Free energy of a spin-5/2 Heisenberg cluster on an open chain of 3

Quantum spins a, b, c of size 5/2 have H = ΣJ S·S′ = a·b + 2 b·c. With ħ and Boltzmann's constant 1, bound F = −T ln Z at T = 8.

Bounds are rounded outwards (lower ones down, upper ones up), and the gaps between them come from the printed numbers.

There are 6³ = 216 states. With X = S(S + 1) = 35/4, the means mₙ of Hⁿ over them are m₁ = 0, m₂ = ΣJ²XX′/3 = ((35/4)² + 4×(35/4)²)/3 = 6125/48 and, with no triangles, m₃ = −ΣJ³XX′/6 = −((35/4)² + 8×(35/4)²)/6 = −3675/32. Exact integer traces give the next ones as 77463365/2304, −24160675/256.

Adding angular momenta, a·b ≥ −35/4 and 2 b·c ≥ −35/2, so H ≥ −105/4. Parallel spins give the ceiling 75/4.

Z/216 is the mean over the spectrum of φ(x) = exp(−(1/8)x), whose derivatives alternate in sign. A Gauss, Radau or Lobatto rule replaces the spectrum by a few weighted nodes with the same first K moments. It fixes none, one or both of those two ends as nodes, and the others are the roots of an orthogonal polynomial. By Hermite's remainder it overestimates Z if it has a node at −105/4, and otherwise underestimates it.
K = 2: Radau gives (5/32) φ(−105/4) + (27/32) φ(175/36) ≈ 4.1577 + 0.4595, so F ≥ −55.241.
   Radau gives (135/184) φ(−245/36) + (49/184) φ(75/4) ≈ 1.7178 + 0.0256, so F ≤ −47.448.
K = 3: Lobatto gives 0.078243 φ(−105/4) + 0.72313 φ(−231/100) + 0.19863 φ(75/4) ≈ 2.082 + 0.965 + 0.019, so F ≥ −51.966.
   Gauss, from the roots of 240x² + 216x − 30625, gives 0.48010 φ(−11.755) + 0.51990 φ(10.855) ≈ 2.0868 + 0.1339, so F ≤ −49.384.
K = 4: Radau, from the roots of 110640x² − 629784x − 10572625, gives 0.043134 φ(−105/4) + 0.5566 φ(−7.335) + 0.40030 φ(13.027) ≈ 1.1478 + 1.3923 + 0.0786, so F ≥ −50.704.
   Radau, from the roots of 69360x² + 791784x − 3886925, gives 0.3090575 φ(−15.12153) + 0.5505 φ(3.706) + 0.1404 φ(75/4) ≈ 2.0462 + 0.3464 + 0.0135, so F ≤ −50.026.
K = 5: Lobatto, from the roots of x² + 5.1567x − 70.498, gives 0.0242628 φ(−105/4) + 0.394194 φ(−11.3616) + 0.461405 φ(6.20492) + 0.120138 φ(75/4) ≈ 0.6456 + 1.6312 + 0.2124 + 0.0115, so F ≥ −50.335.
   Gauss, from the roots of x³ + 2.86996x² − 260.898x − 251.375, gives 0.214277 φ(−17.1937) + 0.5125 φ(−0.9568) + 0.2732 φ(15.28) ≈ 1.8381 + 0.5776 + 0.0405, so F ≤ −50.191.
K = 6: Radau, from the roots of x³ − 4.58465x² − 218.465x + 460.978, gives 0.01587 φ(−105/4) + 0.299326 φ(−13.7468) + 0.46523 φ(2.0610) + 0.2196 φ(16.27) ≈ 0.4223 + 1.6688 + 0.3596 + 0.0287, so F ≥ −50.267.
   Radau, from the roots of x³ + 15.791462x² − 113.39156x − 975.49434, gives 0.138864 φ(−19.0556) + 0.4141760 φ(−5.706588) + 0.3447 φ(8.971) + 0.10227 φ(75/4) ≈ 1.50334 + 0.84523 + 0.11231 + 0.00981, so F ≤ −50.238.

Twenty traces took <0.01 s. Gaps are relative to −T ln 216 − F, which is 7.25 at the last row's midpoint.
K | F ≥ | F ≤ | gap
6 | −50.267 | −50.238 | 0.40%
7 | −50.2503 | −50.2457 | 0.063%
8 | −50.24799 | −50.24730 | 0.0095%
9 | −50.247582 | −50.247494 | 0.0012%
10 | −50.247538 | −50.247527 | 0.00015%
11 | −50.24753039 | −50.24752939 | 1.4×10⁻⁵%
For the lower bound at K = 6, the floor −22.77 from a certified diagonalization gives −50.257.

Lieb's coherent-state bounds put Z/216 between those of classical spins of lengths S and S + 1. On this tree they are products of sinh(u)/u over bonds, where u is |J|/T times the two lengths. The shorter spins have u = 25/32, 25/16 and the longer ones 49/32, 49/16, so −55.90 ≤ F ≤ −46.82.

The susceptibility has χT = tr M²e^(−H/T)/Z, with M = ΣSᶻ. The same rules bound that trace, on the spectrum weighted by M², and it is divided by the opposite bound on Z. The mean of M² over all states is ΣX/3 = 35/4, that of M²H is (2/9)ΣJXX′ = 1225/24, and higher powers of H give 2198875/1728, 51695/4, 9426537925/27648, 23149439495/6144. With K = 12:
T | F ≥ | F ≤ | χT ≥ | χT ≤
32 | −174.003 | −174.002 | 7.256 | 7.257
16 | −89.918 | −89.917 | 6.040 | 6.041
8 | −50.248 | −50.247 | 4.499 | 4.500
4 | −33.247 | −33.246 | 3.394 | 3.395
2 | −26.87 | −26.84 | 2.93 | 3.03